Weighted clusters for the transverse-field Ising ferromagnet on the tetragonal lattice, J = (−1, −0.5), h = 3.5

Spins 1/2 with Pauli matrices X, Y, Z sit on the infinite tetragonal lattice (square layers in a simple stack). Its 3D cell has one site (A), and A(1,0,0) is A shifted by (1,0,0) cells. Each cell's three bonds form two symmetry classes:
class 1, J₁ = −1: A–A(1,0,0), A–A(0,1,0) (in a layer, making sheets)
class 2, J₂ = −0.5: A–A(0,0,1) (between layers, making chains)
H = Σ J ZᵢZⱼ − h Σ Xᵢ counts each bond once, with h = 3.5. Bound the ground-state energy per site, e.

Bounds are rounded outwards (lower ones down, upper ones up). Unless stated otherwise, gaps and percentages come from the printed numbers.

Let z₁, z₂ be the means of ⟨ZZ⟩ over each class and x that of ⟨X⟩ over the sites. Then e = −2z₁ − 0.5 z₂ − 3.5 x. A site's X term anticommutes with its half of its bonds, of norm 2.5. Their squares add, so e ≥ −√(3.5² + 2.5²) ≥ −4.3012.

Any state bounds e from above. These repeat a unit along the given cell vectors, perhaps with commuting or disjoint gates on top, so that interval arithmetic can evaluate them on the infinite lattice.
optimized unit | repeated by | e ≤
one unentangled spin | (1,0,0) (0,1,0) (0,0,1) | −3.725 + 10⁻⁶
one spin with 3 commuting gates exp(−iθSᶻSᶻ), one a bond, in local axes | (1,0,0) (0,1,0) (0,0,1) | −3.7588
one 15-site cluster | (2,0,−1) (1,0,2) (0,3,0) | −3.7471
one 15-site cluster joined by three 4-site and one 2-site gate | (2,0,−1) (1,0,2) (0,3,0) | −3.7576

For Anderson's cluster bound, spread one cell's total couplings, −2 for z₁, −0.5 for z₂ and −3.5 for x, over the matching terms in a cluster, to make an operator W. Averaged over its symmetry copies, ⟨W⟩ = e in the ground state, so e ≥ λ for its lowest eigenvalue λ. The weights can be tuned, and other terms added with weights that cancel over equivalent places, since neither changes that average. These are six of 43 clusters tried with tuned weights, each the best trade-off of bound and simplicity in its size range, except III, picked as a weaker contrast:
I, A with four of its six neighbours: A, A(0,0,1), A(0,0,−1), A(0,1,0), A(0,−1,0)
II, A with its six neighbours: A, A(0,0,1), A(0,0,−1), A(1,0,0), A(−1,0,0), A(0,1,0), A(0,−1,0)
III, a class-1 square with four of its 16 neighbours: A, A(1,0,0), A(1,1,0), A(0,1,0), A(0,0,1), A(0,0,−1), A(1,1,1), A(1,1,−1)
IV, A with its six neighbours and two further sites: A, A(−1,0,0), A(0,0,1), A(0,0,−1), A(1,0,0), A(0,1,0), A(0,−1,0), A(−1,1,0), A(−1,−1,0)
V, A with its six neighbours and four further sites: A, A(0,0,1), A(0,0,−1), A(1,0,0), A(−1,0,0), A(0,1,0), A(0,−1,0), A(1,1,0), A(1,−1,0), A(−1,1,0), A(−1,−1,0)
VI, A with its six neighbours and six further sites: A, A(0,0,1), A(0,0,−1), A(0,0,2), A(0,0,−2), A(1,0,0), A(−1,0,0), A(0,1,0), A(0,−1,0), A(1,1,0), A(1,−1,0), A(−1,1,0), A(−1,−1,0)

The table has certified lower bounds on e, with the number of free weights in brackets. The gap is from a row's best bound to the best trial state's energy, relative to that energy's magnitude, 3.7588.
cluster | sites | bonds by class | equal weights | tuned weights | added pair terms | added three-site terms | gap | seconds
I | 5 | 2+2 | −4.2479 | −3.9549 (2) | none free | none free | 5.2% | <0.1
II | 7 | 4+2 | −4.1284 | −3.8542 (2) | none free | none free | 2.5% | 0.4
III | 8 | 4+4 | −4.2631 | −3.8978 (2) | −3.8930 (8) | −3.8930 (25) | 3.6% | 0.8
IV | 9 | 8+2 | −3.9967 | −3.8332 (9) | −3.8242 (38) | −3.8240 (188) | 1.7% | 42
V | 11 | 12+2 | −3.9432 | −3.8186 (4) | −3.8115 (12) | −3.8112 (48) | 1.4% | 5
VI | 13 | 12+4 | −3.9844 | −3.8133 (6) | −3.8005 (19) | not run | 1.1% | 9
On VI, tuned weights close 76% of the gap from −3.9844 and added pair terms 5.7%. The 7 sites of II beat the 8 of III by 0.0388.

Number the sites of V from 1 to 11. Each row's terms share its weight evenly.
for | terms | equal weight | mean in a ground state of that W | tuned weight
z₁ | 1–4, 1–5, 1–6, 1–7 | −2/3 | 0.499 | −1.54
z₁ | 4–8, 4–9, 5–10, 5–11, 6–8, 6–10, 7–9, 7–11 | −4/3 | 0.392 | −0.46
z₂ | 1–2, 1–3 | −0.5 | 0.478 | −0.5
x | 1 | −7/22 | 0.589 | −1.68
x | 2, 3 | −7/11 | 0.868 | −0.27
x | 4, 5, 6, 7 | −14/11 | 0.792 | −1.31
x | 8, 9, 10, 11 | −14/11 | 0.866 | −0.24
Equal weights let x be 0.589 on site 1 but 0.868 on the equivalent site 2. Tuning gives these two terms the weights −1.7 and −0.14, and both means become 0.805 in a mixture of the tuned W's lowest states. With these rounded weights, interval Cholesky factorization proves W ≥ −3.8186, so e ≥ −3.8186.

That optimum still tells apart operators that the lattice makes equivalent. Added terms equalize the sets (a) and (b) in turn, each the best of up to four tried, using two of the eight further free weights.
set | added terms | mean just before its turn | weight
(a) | Z₁Z₈, Z₁Z₉, Z₁Z₁₀, Z₁Z₁₁ | 0.330 | −0.23
(a) | Z₅Z₆, Z₅Z₇, Z₄Z₆, Z₄Z₇ | 0.371 | 0.23
(b) | Y₁Y₄, Y₁Y₆, Y₁Y₅, Y₁Y₇ | −0.116 | −0.17
(b) | Y₄Y₈, Y₅Y₁₀, Y₆Y₈, Y₇Y₉, Y₄Y₉, Y₆Y₁₀, Y₅Y₁₁, Y₇Y₁₁ | −0.105 | 0.17
The seven earlier weights are now −1.98, −0.02, −0.5, −2.18, −0.29, −0.93, −0.1. With this rounding, W ≥ −3.8127, so e ≥ −3.8127, a gain of 0.0059. With unrounded weights, the two steps bring 81% and 19% of the gain. The table's −3.8115 comes from a separate certificate, with all twelve free weights tuned to seven decimals.

The best lower bound is the table's entry for VI with added pair terms, whose certificate isn't printed. So −3.8005 ≤ e ≤ −3.7588, which is 0.0338 to 0.0755 below the unentangled state's −3.725. Quantum Monte Carlo on 1000 sites at temperature 1/10 gives an uncertified −3.7642 ± 0.0007, 87% of the way from the lower bound to the upper.
uncertified mean | optimum of cluster VI | best trial state | difference × coefficient in e
z₁ | 0.4043 | 0.4723 | −0.1360
z₂ | 0.3835 | 0.4528 | −0.0347
x | 0.8000 | 0.7394 | 0.2121
The last column adds up to 0.0414, which differs from cluster VI's gap of 0.0417 owing to rounding.

Retuning cluster V, without added terms, at other values of h gives these bounds, beside its uncertified means:
h | e ≥ | z₁ | z₂ | x
0.5 | −2.5251 | 0.99 | 0.99 | 0.10
1.5 | −2.7270 | 0.91 | 0.91 | 0.31
2.5 | −3.1434 | 0.72 | 0.72 | 0.54
4.5 | −4.6959 | 0.22 | 0.20 | 0.93
5.5 | −5.6423 | 0.15 | 0.12 | 0.96
7.5 | −7.5932 | 0.09 | 0.07 | 0.98
Used as a trial state at another h, the original ground state has energy e + (−x)(h − 3.5), which can't be below that row's bound. Since e ≤ −3.7588, h = 4.5 gives x ≤ (−4.6959 + 3.7588)/(−1) ≤ 0.938 and h = 2.5 gives x ≥ (−3.1434 + 3.7588)/1 ≥ 0.615.